Temple and Schur bounds for Ni₄Cr₂ as a doubly bridged pair of triangles

Sites 1, 6 are Cr³⁺ (s = 3/2); sites 2, 3, 4, 5 are Ni²⁺ (s = 1). H = Σ J Sᵢ·Sⱼ over 8 bonds (model values, cm⁻¹):
J = 21 on 1–2, 1–3
J = 16 on 4–6, 5–6
J = −8 on 2–3, 4–5
J = 4 on 3–4
J = 3 on 2–5
Bound E(S), the lowest energy of total spin S, and find the ground state's spin.

Bounds are rounded outwards (lower ones down, upper ones up), and the squared elements w and the terms of Schur's sum are rounded up. Errors and differences come from the printed numbers.

With S(…) summing spins, H is H₀ = −8 S₂·S₃ + 21 S₁·S(2,3) − 8 S₄·S₅ + 16 S(4,5)·S₆ plus V = 3 S₂·S₅ + 4 S₃·S₄. If S(2,3), S(1,2,3), S(4,5) and S(4,5,6) have spins a, b, c and d, H₀ has Kambe's levels ε = −14.5 a(a+1) + 10.5 b(b+1) − 12 c(c+1) + 8 d(d+1) − 37.375. Piece by piece,
  3 S₂·S₅ ≥ −3×1×(1 + 1) = −6
  4 S₃·S₄ ≥ −4×1×(1 + 1) = −8
So V ≥ −6 − 8 = −14.

By Weyl, a sector's nth level is at least its nth ε − 14; ρ is this bound for n = 2. Its first Kambe state has ⟨H⟩ = η ≥ E, where each bond of V adds J × projection factors × the dot product of the groups it joins. V's squared elements w to other states follow from 6j symbols, and only nonzero ones are listed. Temple gives E ≥ η − Σw/(ρ − η) if η < ρ. The Schur complement gives E ≥ L if L < ρ and Σ w/(ε − 14 − L) ≤ η − L.

S = 0, 18 multiplets: (a, b, c, d) = (2, 1/2, 2, 1/2) at ε = −182.5, (2, 1/2, 1, 1/2) at −134.5, (2, 3/2, 2, 3/2) at −127, (1, 1/2, 2, 1/2) at −124.5, …
  η = −182.5 + 3×(−3/4) + 4×(−3/4) = −187.75, and ρ = −148.5.
  To (2, 1/2, 1, 1/2) at −134.5: w = (3 − 4)²×5/16 = 0.3125
  To (2, 3/2, 2, 3/2) at −127: w = (3 + 4)²×9/32 < 13.782
  To (1, 1/2, 2, 1/2) at −124.5: w = (3 − 4)²×5/16 = 0.3125
  To (2, 3/2, 1, 3/2) at −79: w = (3 − 4)²×1/32 = 0.03125
  To (1, 1/2, 1, 1/2) at −76.5: w = (3 + 4)²×25/144 < 8.507
  To (1, 3/2, 2, 3/2) at −69: w = (3 − 4)²×1/32 = 0.03125
  To (1, 3/2, 1, 3/2) at −21: w = (3 + 4)²×1/288 < 0.17014
  Temple: E ≥ −187.75 − 23.14664/39.25 ≥ −188.340.
  Schur: L = −188.146 works, as 0.3125/39.646 + 13.782/47.146 + 0.3125/49.646 + 0.03125/95.146 + 8.507/97.646 + 0.03125/105.146 + 0.17014/153.146 ≤ 0.00789 + 0.29233 + 0.0063 + 0.00033 + 0.08713 + 0.0003 + 0.00112 = 0.3954 ≤ 0.396.

S = 1, 46 multiplets: (a, b, c, d) = (2, 1/2, 2, 1/2) at ε = −182.5, (2, 1/2, 2, 3/2) at −158.5, (2, 3/2, 2, 1/2) at −151, (2, 1/2, 1, 1/2) at −134.5, …
  η = −182.5 + 3×(1/4) + 4×(1/4) = −180.75, and ρ = −172.5.
  To (2, 1/2, 2, 3/2) at −158.5: w = (3 + 4)²×1/4 = 12.25
  To (2, 3/2, 2, 1/2) at −151: w = (3 + 4)²×1/4 = 12.25
  To (2, 1/2, 1, 1/2) at −134.5: w = (3 − 4)²×5/144 < 0.034723
  To (2, 3/2, 2, 3/2) at −127: w = (3 + 4)²×5/32 < 7.6563
  To (1, 1/2, 2, 1/2) at −124.5: w = (3 − 4)²×5/144 < 0.034723
  To (2, 1/2, 1, 3/2) at −110.5: w = (3 − 4)²×1/36 < 0.027778
  To (2, 3/2, 1, 1/2) at −103: w = (3 − 4)²×5/36 < 0.13889
  To (1, 1/2, 2, 3/2) at −100.5: w = (3 − 4)²×5/36 < 0.13889
  To (1, 3/2, 2, 1/2) at −93: w = (3 − 4)²×1/36 < 0.027778
  To (2, 3/2, 1, 3/2) at −79: w = (3 − 4)²×5/288 < 0.017362
  To (1, 1/2, 1, 1/2) at −76.5: w = (3 + 4)²×25/1296 < 0.94522
  To (1, 3/2, 2, 3/2) at −69: w = (3 − 4)²×5/288 < 0.017362
  To (1, 1/2, 1, 3/2) at −52.5: w = (3 + 4)²×5/324 < 0.75618
  To (1, 3/2, 1, 1/2) at −45: w = (3 + 4)²×5/324 < 0.75618
  To (1, 3/2, 1, 3/2) at −21: w = (3 + 4)²×5/2592 < 0.094522
  Temple: E ≥ −180.75 − 35.145908/8.25 ≥ −185.011.
  Schur: L = −182.836 works, as 12.25/10.336 + 12.25/17.836 + 0.034723/34.336 + 7.6563/41.836 + 0.034723/44.336 + 0.027778/58.336 + 0.13889/65.836 + 0.13889/68.336 + 0.027778/75.836 + 0.017362/89.836 + 0.94522/92.336 + 0.017362/99.836 + 0.75618/116.336 + 0.75618/123.836 + 0.094522/147.836 ≤ 1.18518 + 0.68682 + 0.00102 + 0.18301 + 0.00079 + 0.00048 + 0.00211 + 0.00204 + 0.00037 + 0.0002 + 0.01024 + 0.00018 + 0.0065 + 0.00611 + 0.00064 = 2.08569 ≤ 2.086.

Diagonalization certifies −188.08929 ≤ E(0) ≤ −188.08928. Errors from that upper end, relative to η − E ≈ −187.75 + 188.08928 = 0.33928, with Schur and Ritz keeping the lowest Kambe states exactly:
  Weyl: ≥ −196.5 (2479%)
  Temple: ≥ −188.340 (74%)
  1 state: ≥ −188.146 (17%), ≤ −187.75 (100%)
  2 states: ≥ −188.144 (16%), ≤ −187.755 (98.5%)
  3 states: ≥ −188.103 (4.0%), ≤ −187.997 (27%)
  5 states: ≥ −188.101 (3.5%), ≤ −188.003 (25%)
  9 states: ≥ −188.08945 (0.050%), ≤ −188.0868 (0.73%)
  16 states: ≥ −188.08929 (<0.01%), ≤ −188.08928 (<0.01%)
Second-order perturbation theory, −187.75 − 0.3125/48 − 13.782/55.5 − 0.3125/58 − 0.03125/103.5 − 8.507/106 − 0.03125/113.5 − 0.17014/161.5 ≈ −188.0921, is too low by 0.83% of η − E.

For other spins Weyl gives E(2) ≥ −172.5 from (2, 1/2, 2, 3/2), E(3) ≥ −141 from (2, 3/2, 2, 3/2), E(4) ≥ −101 from (2, 3/2, 2, 5/2), and no less for the rest. So S = 0 is lowest, by between −182.836 + 188.08928 = 5.25328 and −180.75 + 188.08929 = 7.33929 cm⁻¹.